Ground-state phase diagram of the Ising model on the NbO net

The infinite NbO net consists of the integer points (x, y, z) with one or two odd coordinates, with metric R² = x² + y² + z². Each site has a spin σ = ±1, and H = Σ J σᵢσⱼ, counting each pair once, with couplings labelled by symmetry class.

class | R² | example | pairs per site
1 | 1 | (1,0,0) to (1,1,0) | 2
4 | 4 | (0,1,0) to (2,1,0), a site at its midpoint | 2
4′ | 4 | (−1,0,0) to (1,0,0), no site at its midpoint | 1

Bound the ground-state energy per site, E₀, for all real J₁, J₄ and J₄′.

With spatial averages C = ⟨σᵢσⱼ⟩, the energy per site is E = 2J₁C₁ + 2J₄C₄ + J₄′C₄′. An inequality that holds in every state of a small cluster can be averaged over all the cluster's symmetry images. That makes it a linear constraint on these moments in any configuration, periodic or not. Below, a, b, c, … are the values on a cluster's sites, in order, and brackets give the classes of their pairs.

On the straight row a (0,1,0), b (1,1,0), c (2,1,0) [ab, bc in class 1; ac in 4], ⟨(a−b+c)²⟩ = 3 − 4C₁ + 2C₄ ≥ 1, as the sum is odd, so L₁ = 1 − 2C₁ + C₄ ≥ 0.
On the sites of L₁, (a+b+c)² ≥ 1 gives L₂ = 1 + 2C₁ + C₄ ≥ 0.
On the rectangle a (1,0,0), b (1,1,0), c (−1,1,0), d (−1,0,0) [ab, cd in 1; bc in 4; da in 4′], one of a = b, b = c, c = d, d ≠ a must fail. Their failure rates obey 2(1 − C₁)/2 + (1 − C₄)/2 + (1 + C₄′)/2 ≥ 1, or L₃ = 2 − 2C₁ − C₄ + C₄′ ≥ 0.
On the rectangle a (1,1,0), b (−1,1,0), c (−1,0,0), d (1,0,0) [bc, da in 1; ab in 4; cd in 4′], one of a = b, b ≠ c, c ≠ d, d ≠ a must fail. Their failure rates obey (1 − C₄)/2 + 2(1 + C₁)/2 + (1 + C₄′)/2 ≥ 1, or L₄ = 2 + 2C₁ − C₄ + C₄′ ≥ 0.

These, with the obvious 1 − C₄ ≥ 0, 1 + C₄′ ≥ 0 and 1 − C₄′ ≥ 0, enclose a polytope with 7 vertices. As E is linear, its least value at a vertex bounds E₀ from below.

vertex | k with Lₖ = 0 | C₁ | C₄ | C₄′ | E
I | 1, 3 | 1 | 1 | 1 | 2J₁ + 2J₄ + J₄′
II | 2, 4 | −1 | 1 | 1 | 2J₄ + J₄′ − 2J₁
III | 1, 2 | 0 | −1 | 1 | J₄′ − 2J₄
IV | 1, 2 | 0 | −1 | −1 | −2J₄ − J₄′
V | 1, 3 | 1/2 | 0 | −1 | J₁ − J₄′
VI | 2, 4 | −1/2 | 0 | −1 | −J₁ − J₄′
VII | 3, 4 | 0 | 1 | −1 | 2J₄ − J₄′

Periodic structures realize these:
I: σ = +1 everywhere.
II: σ = −1 only where x + y + z ≡ 0 mod 2 (6-site cell).
III: σ = −1 only at (0,1,0), (1,1,0), (1,2,0), (0,0,1), (1,0,1), (1,0,2), with periods (1,1,1), (−1,3,−1), (−1,−1,3) (12-site cell).
IV: σ = −1 only at (1,0,0), (0,1,0), (1,1,0), (0,0,1), (1,0,3), (0,1,3), with periods (2,2,0), (2,0,2), (0,2,2) (12-site cell).
V: σ = −1 only at (1,0,0), (0,1,0), (1,1,0), (1,2,0), (1,3,0), (0,0,1), (1,0,1), (2,0,1), (3,0,1), (0,1,1), (0,1,2), (0,1,3), with periods (2,2,2), (2,−2,2), (−2,2,2) (24-site cell).
VI: σ = −1 only at (3,0,0), (0,1,0), (2,1,0), (1,2,0), (1,3,0), (0,0,1), (1,0,1), (2,1,1), (0,2,1), (1,1,2), (1,0,3), (0,1,3), with periods (2,2,2), (2,−2,2), (−2,2,2) (24-site cell).
VII: σ = −1 only at (1,0,0), (0,1,0), (1,1,0), (2,1,0), (3,1,0), (1,2,0), (1,3,0), (3,3,0), (0,0,1), (2,0,1), (0,1,1), (0,2,1), (1,2,1), (2,2,1), (3,2,1), (0,3,1), (1,0,2), (0,1,2), (2,1,2), (1,2,2), (0,1,3), (1,2,3), (3,2,3), (0,3,3), with periods (4,0,0), (0,4,0), (0,0,4) (48-site cell).

As all 7 are realized, the bound is always exact. A realized vertex is a ground state wherever no adjacent vertex (in brackets) is lower:
I: J₁ ≤ 0 (II), J₁ + 2J₄ ≤ 0 (III), J₁ + 2J₄ + 2J₄′ ≤ 0 (V), J₁ + J₄′ ≤ 0 (VII).
II: J₁ ≥ 0 (I), J₁ ≥ 2J₄ (III), J₁ ≥ 2J₄ + 2J₄′ (VI), J₁ ≥ J₄′ (VII).
III: J₁ + 2J₄ ≥ 0 (I), 2J₄ ≥ J₁ (II), J₄′ ≤ 0 (IV).
IV: J₄′ ≥ 0 (III), J₁ + 2J₄ ≥ 0 (V), 2J₄ ≥ J₁ (VI).
V: J₁ + 2J₄ + 2J₄′ ≥ 0 (I), J₁ + 2J₄ ≤ 0 (IV), 2J₄ ≥ J₁ (VII).
VI: 2J₄ + 2J₄′ ≥ J₁ (II), J₁ ≥ 2J₄ (IV), J₁ + 2J₄ ≥ 0 (VII).
VII: J₁ + J₄′ ≥ 0 (I), J₄′ ≥ J₁ (II), J₁ ≥ 2J₄ (V), J₁ + 2J₄ ≤ 0 (VI).

The last table starts from the box in which each moment has its own range, and admits the Lₖ by cluster size. It counts the region's vertices and those that a structure realizes. The searches whose results were kept took 0.5 s.

inequalities | vertices | realized | relative volume
none | 8 | 2 | 2.40
up to 3 sites | 6 | 4 | 1.20
up to 4 sites | 7 | 7 | 1.00